Weighted Anderson clusters for a spin-(1, ½, 1, ½) Heisenberg strip with four sites, one triangle and one pentagon per cell

Each cell n ∈ ℤ has spins aₙ, bₙ, cₙ and dₙ of lengths 1, ½, 1 and ½ (ħ = 1), and

H = Σₙ [−aₙ·bₙ − aₙ·cₙ + 0.5 (aₙ·aₙ₊₁ + dₙ·bₙ₊₁) − bₙ·aₙ₊₁ − cₙ·dₙ].

Bound the ground-state energy per cell, e, by sharing each coupling among its copies in a finite cluster, equally and then optimally.

Gaps come from the printed, rounded bounds.

If the translates of K add up to H, then e is at least K's lowest level. All bounds are verified and rounded outwards. On the consecutive sites a₁, b₁, c₁, d₁, a₂, b₂ (written a₁…b₂), equal shares give

K = −(1/2) (a₁·b₁ + a₂·b₂) − a₁·c₁ + (1/2) (a₁·a₂ + d₁·b₂) − b₁·a₂ − c₁·d₁.

The sectors of K begin at −2.901 for total spin ½ (13 multiplets), −2.889 for 3/2 (17), −2.712 for 5/2 (12), −2.376 for 7/2 (5) and −1.875 for 9/2 (1). So e ≥ −2.901.

The lowest multiplet has ⟨a₁·b₁⟩ = −0.54 and ⟨a₂·b₂⟩ = 0.46. To first order, moving part of a negative coupling to a copy with a lower mean raises the level. Optimizing and rounding gives

K = −1.1 a₁·b₁ + 0.1 a₂·b₂ − a₁·c₁ + 0.5 a₁·a₂ − b₁·a₂ − c₁·d₁ + 0.5 d₁·b₂.

The sectors of K begin at −2.377 for total spin ½, −2.668 for 3/2, −2.638 for 5/2, −2.318 for 7/2 and −1.875 for 9/2. So e ≥ −2.668. This cluster's −2.661 in the table below uses the shares before rounding.

Matrix-product states of bond dimension χ give e ≤ −2.429 (χ = 2), −2.485 (χ = 4), −2.506 (χ = 8), −2.518 (χ = 16), −2.525 (χ = 32) and −2.528 (χ = 48). For 9 of the 17 clusters tried, picked by their results, the table has the lower bound with equal shares, that level's total spin, and the bound with optimized shares. A gap is the distance to −2.528 as a fraction of |e| ≈ 2.528.

cluster | spins | states | equal shares | total spin | gap | optimized | gap | time
a₁…b₂ | 6 | 216 | −2.901 | ½ | 15% | −2.661 | 5.3% | 0.04 s
a₁…c₂ | 7 | 648 | −2.911 | ½ | 15% | −2.639 | 4.4% | 0.09 s
d₁…c₃ | 8 | 1296 | −2.938 | 0 | 16% | −2.631 | 4.1% | 0.1 s
b₁…b₃ | 9 | 2592 | −3.012 | ½ | 19% | −2.652 | 4.9% | 0.8 s
d₁…d₃ | 9 | 2592 | −2.926 | ½ | 16% | −2.630 | 4.0% | 0.2 s
a₁…a₃ | 9 | 3888 | −2.627 | 1 | 3.9% | −2.606 | 3.1% | 0.3 s
c₁…c₃ | 9 | 3888 | −2.900 | 1 | 15% | −2.631 | 4.1% | 0.4 s
a₁…b₃ | 10 | 7776 | −2.710 | 3/2 | 7.2% | −2.597 | 2.7% | 0.9 s
d₁…b₄ | 11 | 15552 | −2.729 | 1 | 8.0% | −2.593 | 2.6% | 3 s

So −2.593 ≤ e ≤ −2.528. The lower bound comes from the row d₁…b₄, by a separate certificate that is not printed. The cluster b₁…b₃, which cuts a₁·b₁, a₁·c₁, a₁·a₂, d₀·b₁ on the left and a₃·c₃, a₃·a₄, b₃·a₄ on the right, leaves an optimized gap of 0.124, which is 1.6 times the 0.078 of a₁…a₃, which cuts a₀·a₁, b₀·a₁, d₀·b₁ on the left and a₃·b₃, a₃·c₃, a₃·a₄, d₂·b₃ on the right. On d₁…d₃ optimizing gains 0.296. With the rest kept equal, reweighting aₙ·bₙ, aₙ·cₙ and cₙ·dₙ alone recovers 98% of the unrounded gain; dₙ·bₙ₊₁ alone, 5% (separate gains need not add up).

On d₁…b₄, the rounded shares below, listed from left to right, prove e ≥ −2.595. This cluster's −2.593 in the table above uses the shares before rounding. At the optimum, some state of the lowest level gives all copies of a term one mean. The means are uncertified.

term | copies' means at equal shares | new shares | common mean at the optimum | trial state
aₙ·bₙ | −0.04, 0.07, 0.47 | −0.61, −0.42, 0.03 | 0.217 | 0.248
aₙ·cₙ | 0.98, 0.98 | −0.43, −0.57 | 0.980 | 0.978
aₙ·aₙ₊₁ | −1.18, −1.26 | 0.3, 0.2 | −1.055 | −0.958
bₙ·aₙ₊₁ | 0.28, 0.21 | −0.58, −0.42 | 0.155 | 0.118
cₙ·dₙ | 0.48, 0.49 | −0.53, −0.47 | 0.475 | 0.473
dₙ·bₙ₊₁ | −0.63, −0.40, −0.44 | 0.07, 0.28, 0.15 | −0.476 | −0.465

With coupling J on aₙ·aₙ₊₁ and dₙ·bₙ₊₁, the cluster a₁…b₂ has these rounded best shares. The upper bounds use χ ≤ 16.

J | equal-share bound | shares of aₙ·bₙ | e ≥ | e ≤
0.25 | −2.444 | −0.9, −0.1 | −2.334 | −2.280
0.75 | −3.435 | −1.25, 0.25 | −3.179 | −2.916
1 | −3.993 | −1.25, 0.25 | −3.749 | −3.363
1.5 | −5.166 | −1.25, 0.25 | −4.949 | −4.309